Temple's bound for H₈⁷⁺ as a piece of the square lattice

Nuclei 1–8, each of charge 1, are fixed in the xy plane at (0,1), (1,1), (1,2), (1,3), (2,0), (2,1), (2,2) and (3,2), in units of 1.5. An electron in ℝ³, at distances r₁, …, r₈ from them, has H = −½Δ − 1/r₁ − … − 1/r₈ in atomic units. We enclose its ground energy E from a trial function's mean ⟨H⟩ and variance σ².

Bounds are rounded outwards (lower ones down, upper ones up), and gaps come from the printed numbers. Each basis's ⟨H⟩ and Eckart's numerator are rounded up, and ρ and Eckart's denominator down.

The point group C₄h makes the sites within {1,4,5,8} and {2,3,6,7} equivalent. The distances, which the sums use unrounded, are
site | to 1 | to 2 | to 3 | to 4 | to 5 | to 6 | to 7 | to 8 | others' charge/distance, summed | ⟨H⟩ in its 1s orbital
1 | 0 | 1.5 | 2.12 | 3.35 | 3.35 | 3 | 3.35 | 4.74 | 2.58 | −2.96
2 | 1.5 | 0 | 1.5 | 3 | 2.12 | 1.5 | 2.12 | 3.35 | 3.57 | −3.78

The ground state has no node, so the group leaves it unchanged, and all trial functions below are invariant too. If ρ is at most the next level of that symmetry, then ⟨(H−E)(H−ρ)⟩ ≥ 0, so E ≥ ⟨H⟩ − σ²/(ρ − ⟨H⟩) once ⟨H⟩ < ρ. Birman–Schwinger with N Sturmian shells on each of the 8 sites and a bounded tail certifies these floors under the first three such levels:
N | lowest | second | third | time
2 | −5.88 | −5.54 | −4.38 | 40 ms
4 | −4.48 | −3.23 | −2.38 | 40 ms
6 | −4.38 | −2.90 | −2.19 | 70 ms
8 | −4.36 | −2.85 | −2.17 | 0.2 s
12 | −4.36 | −2.84 | −2.16 | 1.2 s
15 | −4.353 | −2.828 | −2.155 | 4.4 s
So take ρ = −2.83.

As a first trial function u, add up
2e^(−5rᵢ²) for i = 1,4,5,8;
10e^(−0.8rᵢ²) + 5e^(−5rᵢ²) for i = 2,3,6,7.
With T = −½Δ and V = T − H, normalized u has ⟨T⟩ = 0.88, ⟨V⟩ = 5.19, ‖Tu‖² = 2.141, 2⟨Tu,Vu⟩ = 11.708 and ⟨V²⟩ = 28.769. So ⟨H⟩ is in [−4.32, −4.31] and σ² = ‖Hu‖² − ⟨H⟩² ≈ 2.141 − 11.708 + 28.769 − 18.577, from unrounded integrals, is at most 0.626, which gives E ≥ −4.32 − 0.626/1.48 ≥ −4.75.

Now give each site Gaussians with exponents 0.04×2.5ʲ, j = 0–31 for s, 1–10 for p, 1–6 for d and 2–4 for f, and keep their combinations of that symmetry; the interval integrals take 31 s. Temple uses the Ritz vector, and Lehmann's bound is Temple's maximized over the basis, which grows in j or in angular momentum, whichever gives the smaller σ². The split is the percentage of σ² within 0.1 of a site, from 0.1 to 1, and beyond 1 (uncertified).
basis | size | ⟨H⟩ | σ² ≤ | split | Temple | Lehmann | its gap/(−E)
s, j≤3 | 8 | −4.264 | 0.837 | 37/53/10 | −4.85 | −4.77 | 12%
s, j≤6 | 14 | −4.320 | 0.455 | 69/24/7 | −4.63 | −4.57 | 5.7%
s, j≤10 | 22 | −4.3221 | 0.170 | 39/43/18 | −4.437 | −4.410 | 2.0%
sp, j≤10 | 62 | −4.3503 | 0.0759 | 84/13/3 | −4.401 | −4.396 | 1.1%
sp, j≤15 | 72 | −4.35035 | 0.0203 | 42/47/11 | −4.3638 | −4.3594 | 0.21%
spd, j≤15 | 108 | −4.35141 | 0.00749 | 92/6/2 | −4.3564 | −4.3561 | 0.11%
spd, j≤20 | 118 | −4.351418 | 0.00133 | 54/34/12 | −4.35230 | −4.35217 | 0.017%
spd, j≤25 | 128 | −4.351418 | 0.000718 | 15/62/23 | −4.35189 | −4.35177 | 0.0081%
spdf, j≤25 | 152 | −4.3514558 | 0.000161 | 54/30/16 | −4.351562 | −4.351541 | 0.0020%
spdf, j≤31 | 164 | −4.3514558 | 9.43×10⁻⁵ | 22/51/27 | −4.351518 | −4.351498 | 0.00097%
In the last row Temple's bound is 9.43×10⁻⁵/1.52 ≈ 6.2×10⁻⁵ under ⟨H⟩, and beats the Sturmian floor −4.353.

Raising the top exponent from 37253 to 3.6×10⁶ divides σ² by 5.6 and lifts Temple's bound by 0.0041, while the unrounded ⟨H⟩ moves by 7×10⁻⁹. A missing cusp costs variance in proportion to (charge × ψ)² at the site. The best ψ has |ψ| = 0.080 at {1,4,5,8} and |ψ| = 0.42 at {2,3,6,7}, which, counting every site, predicts shares of 4% and 96%; within 0.1 of the sites, the row spd, j≤15 has 4% and 96%. In the row sp, j≤15, Lehmann's vector cuts Temple's error, measured from −4.3514558, 1.6-fold although only 96% of it is the wanted state; 4% is the last row's second Ritz state, at −2.83.

Leaving out some of the 164 functions moves the two unrounded bounds as follows:
left out | ⟨H⟩ rises by | Lehmann falls by
j>10 | 6.3×10⁻⁶ | 0.041
exponents up to 0.1 | 6.7×10⁻⁷ | 1.9×10⁻⁶
p | 0.00087 | 0.0035
d | 0.00058 | 0.0025
f | 3.7×10⁻⁵ | 0.00022
those on {1,4,5,8} | 0.0014 | 0.0010
those on {2,3,6,7} | 0.11 | 0.25

The second level's floor from N = 2, −5.54, is under E itself and can't serve as ρ. With ρ = −3.23 from N = 4, Temple's last gap would be 8.4×10⁻⁵ in place of 6.2×10⁻⁵. Ignoring symmetry, ρ couldn't exceed the first excited level, about −3.599 (uncertified), which would widen the gap at least 2.0-fold. Lehmann's method with two levels under ρ = −2.16 gives E ≥ −4.351485. Its floor for the second level of this symmetry, with the second Ritz value, puts that level in [−2.825476, −2.825415], which is [1.525979, 1.526070] above E. By Eckart's inequality, at most (⟨H⟩ − E)/(ρ − E) ≤ 3.0×10⁻⁵/1.52 ≤ 2.0×10⁻⁵ of the last Ritz vector's squared norm lies outside the true state. Altogether −4.351485 ≤ E ≤ −4.3514558.